Relaxation of a shock in a biased exclusion process with up to 4 particles a site

A particle hops from a site with a to a neighbour with b at rate u(a)v(b) times 2/3 to the right and 1/3 to the left, where u(1…4) = 1, 1, 1, 3 and v(0…3) = 3, 3, 3, 2. Detailed balance makes minus the generator similar to a symmetric H = Σhᵢ on the infinite chain. Bound Δ, the infimum of its positive spectrum over finite changes to the empty chain, the full chain and the kink that is empty on the left and full on the right.

All bounds are rounded outwards (lower ones down, upper ones up). The percentage width comes from the printed bounds, as does the percentage after “more than”, which is rounded up.

By occupations, minus the generator has these nonzero blocks on one bond:
01 10: [[1,−1], [−2,2]], eigenvalues 0, 3
02 11 20: [[1,−1,0], [−2,3,−1], [0,−2,2]], characteristic polynomial x(x² − 6x + 7), eigenvalues 0, 3 − √2, 3 + √2
03 12 21 30: [[1,−1,0,0], [−2,3,−1,0], [0,−2,3,−1], [0,0,−2,2]], eigenvalues 0, 1, 3, 5
04 13 22 31 40: [[9,−9,0,0,0], [−4,7,−3,0,0], [0,−6,9,−3,0], [0,0,−6,8,−2], [0,0,0,−18,18]]/3, characteristic polynomial x(9x⁴ − 153x³ + 893x² − 2049x + 1440), eigenvalues 0, 1.24, 3.51, 5.19, 7.05
14 23 32 41: [[9,−9,0,0], [−4,7,−3,0], [0,−6,8,−2], [0,0,−18,18]]/3, characteristic polynomial x(9x³ − 126x² + 533x − 648), eigenvalues 0, 2.11, 4.85, 7.04
24 33 42: [[9,−9,0], [−4,6,−2], [0,−18,18]]/3, eigenvalues 0, 4, 7
34 43: [[2,−2], [−4,4]], eigenvalues 0, 6
The largest eigenvalue of any block is at most 71/10. The slowest blocks on two bonds are
001 010 100: [[1,−1,0], [−2,3,−1], [0,−2,2]], characteristic polynomial x(x² − 6x + 7), eigenvalues 0, 3 − √2, 3 + √2
002 011 020 101 110 200: [[1,−1,0,0,0,0], [−2,4,−1,−1,0,0], [0,−2,3,0,−1,0], [0,−2,0,3,−1,0], [0,0,−2,−2,5,−1], [0,0,0,0,−2,2]], eigenvalues 0, 1, 2, 3, 5, …
3 particles: characteristic polynomial x(x − 5)(x² − 9x + 16)(x² − 10x + 12)(x⁴ − 12x³ + 48x² − 72x + 31), eigenvalues 0, 0.712, 5 − √13, 2.13, (9 − √17)/2, …
4 particles: eigenvalues 0, 0.760, 1.57, 2.05, 2.80, …
5 particles: eigenvalues 0, 0.839, 1.83, 2.10, 2.46, …
6 particles: eigenvalues 0, 0.842, 1.62, 2.49, 2.85, …
7 particles: eigenvalues 0, 0.881, 1.81, 2.63, 3.41, …
8 particles: eigenvalues 0, 1.08, 2.33, 3.19, 4.03, …
9 particles: eigenvalues 0, 1.60, 3.47, 4.76, 5.36, …

Upper bounds. A lone particle or hole has the band w(1 − (2√2/3)cos k), with w = 3 or 6, so Δ ≤ 0.171573. A kink's sector has exactly one zero mode, so by min–max the second level of any truncation is at least Δ. The configurations …00344…, …001244…, …004344…, …0010244…, …002144…, …0013344…, …0044344… give [[9,−3,−6,0,0,0,0], [−6,21,0,−3,−3,−9,0], [−12,0,27,0,0,−9,−6], [0,−6,0,21,0,0,0], [0,−6,0,0,21,0,0], [0,−4,−4,0,0,22,0], [0,0,−12,0,0,0,27]]/3, whose lowest level is about 1.08 and whose second is at most 4.74. A droplet, a few particles in the empty chain or holes in the full one, has no zero mode, so its first level counts. It is taken up to translation, at k = 0. Keeping more and more configurations:
sector of | configurations kept | Δ ≤ | seconds, including any abandoned larger truncations
…0044… | 5, 23, 226 | 4.48, 2.58, 1.29 | 0.5
…00144… | 7, 29, 272 | 4.17, 2.38, 1.20 | 0.6
…00244… | 8, 32, 290 | 4.21, 2.42, 1.17 | 0.7
…00344… | 7, 29, 272 | 4.74, 2.38, 1.15 | 0.9
…00200… | 3, 5, 9, 15, 31 | 0.809, 0.509, 0.382, 0.347, 0.335 | 0.05
…00300… | 6, 15, 45, 120, 496 | 1.12, 0.731, 0.545, 0.493, 0.479 | 0.9
…00400… | 7, 22, 95, 372 | 2.17, 1.21, 0.774, 0.649 | 1
…004100… | 12, 45, 238 | 2.46, 1.40, 0.922 | 0.9
…44244… | 3, 5, 9, 15, 31 | 2.31, 1.20, 0.806, 0.711, 0.679 | 0.03
…44144… | 6, 15, 45, 120, 496 | 3.92, 2.03, 1.24, 1.05, 0.988 | 1
…44044… | 7, 22, 95, 372 | 5.15, 3.46, 1.95, 1.44 | 1
…440344… | 12, 45, 238 | 5.12, 3.49, 2.26 | 1

Lower bounds. Let εₘ be the least nonzero level of m consecutive terms with open ends. Terms more than 1 apart commute, so their products are ≥ 0, and ‖h‖ ≤ 7.1. Squaring the block and adding its translates, as Knabe did, then gives Δ ≥ (mεₘ − 7.1)/(m − 1), which no length below makes positive. More flexibly, a semidefinite program makes Σᵢⱼhᵢhⱼ/(m − |i − j|) − γΣhᵢ/m + Y⊗1 − 1⊗Y ≥ 0 on the block, where Y acts on the excited states of m − 1 terms, within each class of strings that they connect. Over all translates Y cancels and only distant products are missing, so H² ≥ γH and Δ ≥ γ.
m | largest matrix | εₘ ≥ | particles in it | unknowns in Y | γ | seconds
2 | 19 | 0.7117 | 3 | 30 | 0.171572 | 0.1
3 | 85 | 0.5505 | 3 | – | not run | 0.04
4 | 381 | 0.4516 | 3 | – | not run | 0.6

What mattered at m = 2. Each version of that inequality is limited by a worst block state (uncertified), whose products at distance 0, 1, … add up to about the best γ, in units of its energy. With Y = 0 it has 63, 37% of its energy on successive terms, whereas Y forces equal shares.
version | % of its energy in the leading parts of h, by particles n on the bond | products by distance | γ
Y = 0 | n = 5: 36, n = 4: 34, n = 6: 16, n = 7: 14 | 3.057, −3.759 | none
full | n = 1: 100 | 3.000, −2.828 | 0.171572

So 0.171572 ≤ Δ ≤ 0.171573, a width of under 0.001% of the upper bound. No kink or droplet has a positive level more than 0.00059% below the lower of the lone particle's and hole's bands.